Nine quantum particles joined as a tree with five leaves: bounds from springs

Nine distinguishable particles of mass 1 move in the two-dimensional continuum at zero total momentum. They are bonded along 12, 13, 24, 26, 28, 29, 45, 67, and H = Σpᵢ²/2mᵢ + Σ_bonds v(r), with ħ = 1. Bound the ground-state energy E for v = −1/r and v = r.

Bounds are rounded outwards (lower ones down, upper ones up), and the constants in their formulas in the safe direction. Percentages come from the printed numbers.

If the kinetic energy is at least Σap², with each p conjugate to its bond, then E is at least the sum of the lowest levels e(a) of ap² + v. The naive split divides each particle's 1/2m equally among its bonds. Any springs kr²/2 on the bonds give a split that wastes nothing: if their ground state has ⟨r²⟩ = D on a bond, then a = kD²/2 and p = Σₗ⟨rₗ·r⟩pₗ/⟨r²⟩ (optimized Hall–Post). In the tables D, a and e are rounded down in turn, and sums count each bond of a row. For k = 1 the normal modes' z = ω² solve (z − 1)(z² − 3z + 1)²(z³ − 9z² + 19z − 9) = 0, and are 0.382, 0.382, 0.671, 1, 2.18, 2.62, 2.62, 6.15, so Σω = ΣD ≈ 10.25.
bonds | naive a | D | a
12, 24, 26 | 1/4 + 1/10 = 7/20 | 1.20740 | 0.72890
13, 45, 67 | 1/4 + 1/2 = 3/4 | 1.35196 | 0.91389
28, 29 | 1/10 + 1/2 = 3/5 | 1.28480 | 0.82535

For v = −1/r, scaling gives e(a) = −1/a. The best springs obey k ∝ 1/D^(3/2), solved by iteration (0.09 s) and rounded.
bond | naive e | e at k = 1 | tuned k | D | a | e
12 (×3) | −2.8572 | −1.3720 | 1 | 1.2294 | 0.7557 | −1.3233
13 (×3) | −1.3334 | −1.0943 | 0.62 | 1.6930 | 0.8885 | −1.1255
28 (×2) | −1.6667 | −1.2117 | 0.8 | 1.4270 | 0.8145 | −1.2278
Summing over bonds gives E ≥ −15.9052 (naive), −9.8223 (k = 1) and −9.8020 (tuned k). Parabolas α + 0.289 kr²/2 that touch v lie above it, so envelope theory gives Σα + Σω ≤ −7.3533 + 9.1207 × √0.289, and E ≤ −2.4501. A Gaussian with variances sD has ⟨H⟩ ≤ 2.2802/s − 8.3789/√s, so E ≤ −7.6973 at s = 0.296. Write it as exp(−ρ²/4s). Any function of this hyperradius ρ sees at most −0.57005∇² − 31.915/ρ in 16 dimensions, the operator that reproduces those terms, so E ≤ −7.9413. On a tree, a product of two-body ground states has no cross terms, so E ≤ 8 e(1) ≤ −8.0000.
Thus −9.8020 ≤ E ≤ −8.0000. Relative to the best upper bound, the three splits fall short by 99%, 23% and 23%, and the envelope misses by 69%. Tuning the springs closes 1% of the gap left at k = 1.

For v = r, scaling gives e(a) ≥ 1.73721 a^(1/3). The best springs obey k ∝ 1/√D, solved by iteration (0.09 s) and rounded.
bond | naive e | e at k = 1 | tuned k | D | a | e
12 (×3) | 1.224 | 1.56341 | 1 | 1.21105 | 0.73332 | 1.56657
13 (×3) | 1.578 | 1.68584 | 0.93 | 1.39915 | 0.91029 | 1.68362
28 (×2) | 1.465 | 1.62954 | 0.96 | 1.30971 | 0.82336 | 1.62822
Summing over bonds gives E ≥ 11.336 (naive), 13.00683 (k = 1) and 13.00701 (tuned k). Parabolas α + 0.881 kr²/2 that touch v lie above it, so envelope theory gives Σα + Σω ≤ 4.716 + 10.052 × √0.881, and E ≤ 14.151. A Gaussian with variances sD has ⟨H⟩ ≤ 2.5129/s + 11.454 √s, so E ≤ 13.056 at s = 0.577. Functions of its hyperradius see at most −0.62823∇² + 2.9086 ρ in 16 dimensions, so E ≤ 13.047. On a tree, a product of two-body ground states has no cross terms, so E ≤ 8 e(1) ≤ 13.898, as e(1) ≤ 1.73722.
Thus 13.00701 ≤ E ≤ 13.047. Relative to the best upper bound, the three splits fall short by 13%, 0.31% and 0.31%, and the envelope misses by 8.5%. Tuning the springs closes under 1% of the gap left at k = 1.